The order of the low levels of FH⁸⁺ at R = 1.25 bohr

Two electrons move in the continuum around fixed nuclei: F and H are a distance R apart, where R = 1.25. In atomic units Ĥ = h₁ + h₂ + 1/r₁₂, with h = −∇²/2 − 9/r_F − 1/r_H. Energies omit the nuclear repulsion, 9/1.25 = 7.2. The point group is C∞v, of whose rotations about the z axis only multiples of 45° are used to sort the states. Levels are numbered 1¹Σ⁺, 2¹Σ⁺, … in each sector. How much of their order can be proved?

Bounds are rounded outwards (lower ones down, upper ones up). Gaps come from the printed numbers.

The states of h below −2.6 are counted by the eigenvalues above 1 of its Birman–Schwinger kernel. Expanding that in 1300 Sturmians, with a bound on the rest, shows that eigenvalue number 31 is at most 0.907, so there are only 30: 10×σ + 6×π + 3×δ + φ. Gaussian orbitals |i⟩ approximate those, and 5×σ + 3×π + δ more allow for correlation. Bounds on their residuals prove h ≥ Σ eᵢ|i⟩⟨i| − 2.6(1 − P), where P projects on all 43. These are the main ones used below, with their radius about the centre of charge, their mean inverse distance from each kind of centre (which shows where they sit) and their e:

orbital | √⟨r²⟩ | ⟨1/r_F⟩ | ⟨1/r_H⟩ | e
1σ | 0.229 | 9.00 | 0.80 | −41.308
2σ | 0.612 | 2.21 | 1.10 | −11.198
1π | 0.616 | 2.26 | 0.77 | −10.891
3σ | 0.739 | 2.27 | 0.62 | −10.749
4σ | 1.2 | 1.07 | 1.79 | −6.068
2π | 1.2 | 1.03 | 0.90 | −5.363
5σ | 1.4 | 1.02 | 0.68 | −5.165
1δ | 1.2 | 1.02 | 0.65 | −5.140
3π | 1.4 | 1.02 | 0.53 | −5.024
6σ | 1.6 | 1.02 | 0.44 | −4.941

Without repulsion a configuration has its bare energy, the sum of its e. A state with an electron outside P is only known to lie above −41.308 − 2.6 = −43.908, a ceiling on every bound from these orbitals. Bazley's projection restores part of the repulsion: by Cauchy–Schwarz, 1/r₁₂ is at least the operator that is (Q r₁₂ Q)⁻¹ on a set Q of configurations and 0 elsewhere, so that replacement lowers every level. Here Q holds all 1849 products, and the true Ĥ in the same space gives upper bounds (16 s). Each gap is relative to the level's distance below the one-electron ion at −41.300.

level | leading configuration (uncertified) | its bare energy | lower | upper | gap
1¹Σ⁺ | (1σ)² over 99% | −41.308 − 41.308 = −82.616 | −77.511 | −77.122 | 1.1%
1³Σ⁺ | 1σ 2σ 90% | −41.308 − 11.198 = −52.506 | −50.767 | −50.745 | 0.23%
2¹Σ⁺ | 1σ 2σ 94% | −41.308 − 11.198 = −52.506 | −50.530 | −50.459 | 0.78%
1³Π | 1σ 1π 99% | −41.308 − 10.891 = −52.199 | −50.252 | −50.225 | 0.30%
2³Σ⁺ | 1σ 3σ 90% | −41.308 − 10.749 = −52.057 | −50.241 | −50.215 | 0.29%
1¹Π | 1σ 1π 98% | −41.308 − 10.891 = −52.199 | −50.060 | −49.993 | 0.77%
3¹Σ⁺ | 1σ 3σ 94% | −41.308 − 10.749 = −52.057 | −50.020 | −49.947 | 0.84%
3³Σ⁺ | 1σ 4σ 98% | −41.308 − 6.068 = −47.376 | −46.414 | −46.381 | 0.65%
4¹Σ⁺ | 1σ 4σ 96% | −41.308 − 6.068 = −47.376 | −46.364 | −46.315 | 0.98%
2³Π | 1σ 2π 97% | −41.308 − 5.363 = −46.671 | −45.723 | −45.687 | 0.82%
2¹Π | 1σ 2π 97% | −41.308 − 5.363 = −46.671 | −45.705 | −45.663 | 0.96%
4³Σ⁺ | 1σ 5σ 93% | −41.308 − 5.165 = −46.473 | −45.587 | −45.555 | 0.75%
5¹Σ⁺ | 1σ 5σ 96% | −41.308 − 5.165 = −46.473 | −45.549 | −45.505 | 1.0%
1³Δ | 1σ 1δ 98% | −41.308 − 5.140 = −46.448 | −45.497 | −45.458 | 0.94%
1¹Δ | 1σ 1δ 98% | −41.308 − 5.140 = −46.448 | −45.495 | −45.455 | 0.96%
3³Π | 1σ 3π 96% | −41.308 − 5.024 = −46.332 | −45.412 | −45.381 | 0.76%
3¹Π | 1σ 3π 95% | −41.308 − 5.024 = −46.332 | −45.374 | −45.330 | 1.1%
5³Σ⁺ | 1σ 6σ 93% | −41.308 − 4.941 = −46.249 | −45.372 | −45.344 | 0.69%

The same calculation puts every other level at −45.319 or above, so exactly 5·1 + 4·2 + 5·3 + 4·6 = 52 states lie lower, counting each level's spin and spatial degeneracy. The proved order is 1¹Σ⁺ < 1³Σ⁺ < 2¹Σ⁺ < {1³Π, 2³Σ⁺} < {1¹Π, 3¹Σ⁺} < 3³Σ⁺ < 4¹Σ⁺ < {2³Π, 2¹Π} < 4³Σ⁺ < 5¹Σ⁺ < {1³Δ, 1¹Δ} < 3³Π < {3¹Π, 5³Σ⁺}, with overlapping enclosures in braces. Repulsion puts 2³Σ⁺ below 1¹Π, although 1σ 3σ starts 0.142 above 1σ 1π.

Separate Temple–Lehmann bounds with correlated Gaussians, listed only where they beat Bazley's and at least halve the gap, narrow 1¹Σ⁺ to [−77.132085, −77.1320531], 2¹Σ⁺ to [−50.46501, −50.46406], 1³Π to [−50.22935, −50.22794] and 3¹Σ⁺ to [−49.9534, −49.9523]. That sharpens the order to 1¹Σ⁺ < 1³Σ⁺ < 2¹Σ⁺ < {2³Σ⁺, 1³Π} < 1¹Π < 3¹Σ⁺ < 3³Σ⁺ < 4¹Σ⁺ < {2³Π, 2¹Π} < 4³Σ⁺ < 5¹Σ⁺ < {1³Δ, 1¹Δ} < 3³Π < {3¹Π, 5³Σ⁺}.

Where one configuration makes up at least half of both a triplet and a singlet of the same symmetry, the best of these enclosures test Hund's rule. The means are those of the pure configuration in each spin:

configuration | levels | ⟨r₁₂⟩ | ⟨1/r₁₂⟩ | singlet − triplet | lower level
1σ 2σ | 1³Σ⁺, 2¹Σ⁺ | 0.649, 0.628 | 1.86, 2.19 | [0.27999, 0.30294] | triplet
1σ 1π | 1³Π, 1¹Π | 0.596, 0.565 | 2.04, 2.35 | [0.16794, 0.23635] | triplet
1σ 3σ | 2³Σ⁺, 3¹Σ⁺ | 0.651, 0.632 | 1.84, 2.21 | [0.2616, 0.2887] | triplet
1σ 4σ | 3³Σ⁺, 4¹Σ⁺ | 1.25, 1.24 | 1.00, 1.07 | [0.017, 0.099] | triplet
1σ 2π | 2³Π, 2¹Π | 1.20, 1.20 | 1.01, 1.04 | [−0.018, 0.060] | undecided
1σ 5σ | 4³Σ⁺, 5¹Σ⁺ | 1.30, 1.30 | 0.951, 1.00 | [0.006, 0.082] | triplet
1σ 1δ | 1³Δ, 1¹Δ | 1.15, 1.15 | 1.02, 1.03 | [−0.037, 0.042] | undecided
1σ 3π | 3³Π, 3¹Π | 1.31, 1.31 | 0.975, 1.04 | [0.007, 0.082] | triplet